Quantum bond vibrations in a C₃₀H₁₈ skeleton with seven six-membered rings

In a Su–Schrieffer–Heeger model without Coulomb terms, 30 π electrons in all, each of spin ½, move on 30 carbon atoms, bonded along 1–2–3–4–5–6–7–8–9–10–11–12–13–14–15–16–17–18–19–20–21–22–23–24–25–26–1, 4–25, 5–22, 8–21, 11–20, 13–18, 16–30–29–28–27–17. The one-electron matrix h has −t on each of the 36 bonds, and each t is the coordinate of its own untruncated oscillator, with the potential (t − 1)²/κ and the quantum ω. In units of an unstrained bond's hopping, κ = 0.5 and ω = 0.1. Enclose the ground energy E, counted from the free oscillators' zero-point energy.

Bounds are rounded outwards (lower ones down, upper ones up), and both terms of a bond's energy are rounded so as to lower it. The tables' gaps come from the printed numbers.

At t = 1, det(x + h) = (x − 1)(x + 1)(x²⁸ − 35x²⁶ + 541x²⁴ − 4883x²² + 28678x²⁰ − 115601x¹⁸ + 328702x¹⁶ − 666909x¹⁴ + 965056x¹² − 984599x¹⁰ + 691614x⁸ − 321397x⁶ + 92540x⁴ − 14661x² + 961). The occupied Hückel levels are −2.571, −2.420, −2.214, −1.927, −1.675, −1.577, −1.459, −1.361, −1.285, −1.110, −1.000, −0.857, −0.717, −0.545, −0.466, which give −42.368. A Lewis structure that doubles 1–26, 2–3, 4–25, 5–22, 6–7, 8–21, 9–10, 11–20, 12–13, 14–15, 16–30, 17–27, 18–19, 23–24, 28–29, at t = 1.5, gives E ≤ −15·2.5 = −37.5.

At any geometry the electrons' energy is at least −tr|X|, with X = h − μ, and tr|X| ≤ tr(A + XA⁻¹X)/2 for every matrix A > 0. That is quadratic in the t's, so H lies above a set of softened harmonic oscillators. For μ = 0 and a diagonal A, each atom adds −A/2. A bond gains −ct², with c the mean of 1/A on its two atoms, and its ground energy is −c/(1 − κc) + (ω/2)(√(1 − κc) − 1).
A = 2.1, as in McClelland's bound, gives E ≥ −30·1.05 − 36(0.625 + 0.0064) = −54.2304. Better, take A = 1.9 on the 18 atoms with two bonds and 2.3 on the twelve atoms with three bonds:
ten bonds of type 2–2: c = 10/19, 1 − κc = 14/19, energy −0.7143 − 0.0071
16 bonds of type 2–3: c = 210/437, 1 − κc = 332/437, energy −0.6326 − 0.0065
ten bonds of type 3–3: c = 10/23, 1 − κc = 18/23, energy −0.5556 − 0.0058
So E ≥ −(18·1.9 + 12·2.3)/2 − 10·0.7214 − 16·0.6391 − 10·0.5614 = −53.9536.

From above, relaxing the bonds to t = 1 + κp, with p the bond order, moves the levels to −3.28, −3.10, −2.85, −2.51, −2.19, −2.06, −1.92, −1.75, −1.66, −1.43, −1.33, −1.11, −0.98, −0.76, −0.66, at an elastic cost of 6.419. From the unrounded levels, that determinant gives E ≤ −48.766, and mixing in states with one phonon and one electron–hole pair gives E ≤ −48.853 (80 ms). The unrounded levels' HOMO–LUMO gap goes from 0.932 to 1.322. The tables give upper minus lower bound relative to the upper bound's gain over Hückel, here 6.485. The choice A = |X|, with μ at the Fermi level, makes the inequality exact at one geometry. At the relaxed one its diagonal is 1.77, 1.76, 1.72, 2.02, 2.00, 1.72, 1.71, 2.04, 1.71, 1.71, 2.05, 1.63, 2.05, 1.71, 1.71, 2.05, 2.01, 2.01, 1.65, 2.02, 1.96, 2.01, 1.72, 1.70, 2.05, 1.71, 1.72, 1.76, 1.77, 1.71. The first two rows are worked above, and each later bound is a separate certificate with a full matrix A.
A | E ≥ | gap
a number | −54.2304 | 83%
by number of bonds | −53.9536 | 79%
|X| with every t ≈ 1.29 | −49.184 | 5.1%
|X| at the relaxed geometry | −49.102 | 3.8%
optimized (20 ms) | −49.099 | 3.8%

At the relaxed geometry the comparison potential touches the true one and is convex, so for classical nuclei that geometry is the global minimum (to 10⁻⁶ in energy). The optimized A leaves frequencies of 0.75 to 0.88 times ω. Against the determinant it loses 0.333, 0.76% of that in the potential's minimum and 99.24% in zero-point energy, while the phonon admixture gains 0.087. Uncertified:
bonds | Hückel p | relaxed t | mean t in the lower bound
1–2 | 0.62 | 1.30 | 1.30
1–26 | 0.71 | 1.36 | 1.36
2–3 | 0.70 | 1.36 | 1.36
3–4 | 0.59 | 1.29 | 1.29
4–5 | 0.47 | 1.23 | 1.23
4–25, 16–17 | 0.54 | 1.28 | 1.28
5–6 | 0.56 | 1.27 | 1.27
5–22 | 0.56 | 1.29 | 1.29
6–7 | 0.74 | 1.38 | 1.37
7–8 | 0.54 | 1.27 | 1.27
8–9, 10–11 | 0.51 | 1.24 | 1.24
8–21 | 0.57 | 1.30 | 1.29
9–10 | 0.77 | 1.40 | 1.39
11–12, 12–13, 19–20 | 0.61 | 1.31 | 1.31
11–20, 13–18 | 0.51 | 1.26 | 1.26
13–14, 15–16 | 0.50 | 1.23 | 1.23
14–15 | 0.78 | 1.40 | 1.40
16–30 | 0.58 | 1.29 | 1.29
17–18 | 0.45 | 1.21 | 1.21
17–27 | 0.59 | 1.30 | 1.29
18–19 | 0.63 | 1.32 | 1.32
20–21 | 0.48 | 1.23 | 1.23
21–22 | 0.51 | 1.25 | 1.25
22–23 | 0.53 | 1.25 | 1.25
23–24 | 0.76 | 1.39 | 1.39
24–25 | 0.51 | 1.24 | 1.25
25–26 | 0.57 | 1.28 | 1.28
27–28 | 0.70 | 1.35 | 1.35
28–29 | 0.63 | 1.31 | 1.31
29–30 | 0.70 | 1.36 | 1.35

one change | range of relaxed t | E ≥, relaxed A | E ≥, optimized A | E ≤ | gap
ω = 0.03 | as above | −48.868 | −48.867 | −48.794 | 1.1%
ω = 0.3 | as above | −49.771 | −49.748 | −49.001 | 11%
ω = 0.5 | as above | −50.439 | −50.380 | −49.124 | 19%
ω = 1 | as above | −52.112 | −51.896 | −49.366 | 36%
κ = 0.1 | 1.04 to 1.08 | −43.722 | −43.722 | −43.666 | 4.3%
κ = 0.2 | 1.09 to 1.16 | −45.071 | −45.071 | −44.963 | 4.2%
κ = 0.3 | 1.13 to 1.24 | −46.417 | −46.416 | −46.260 | 4.0%
κ = 1.2 | 1.47 to 2.02 | −58.458 | −58.450 | −57.949 | 3.2%
κ = 1.5 | 1.56 to 2.29 | −62.465 | −62.454 | −61.864 | 3.0%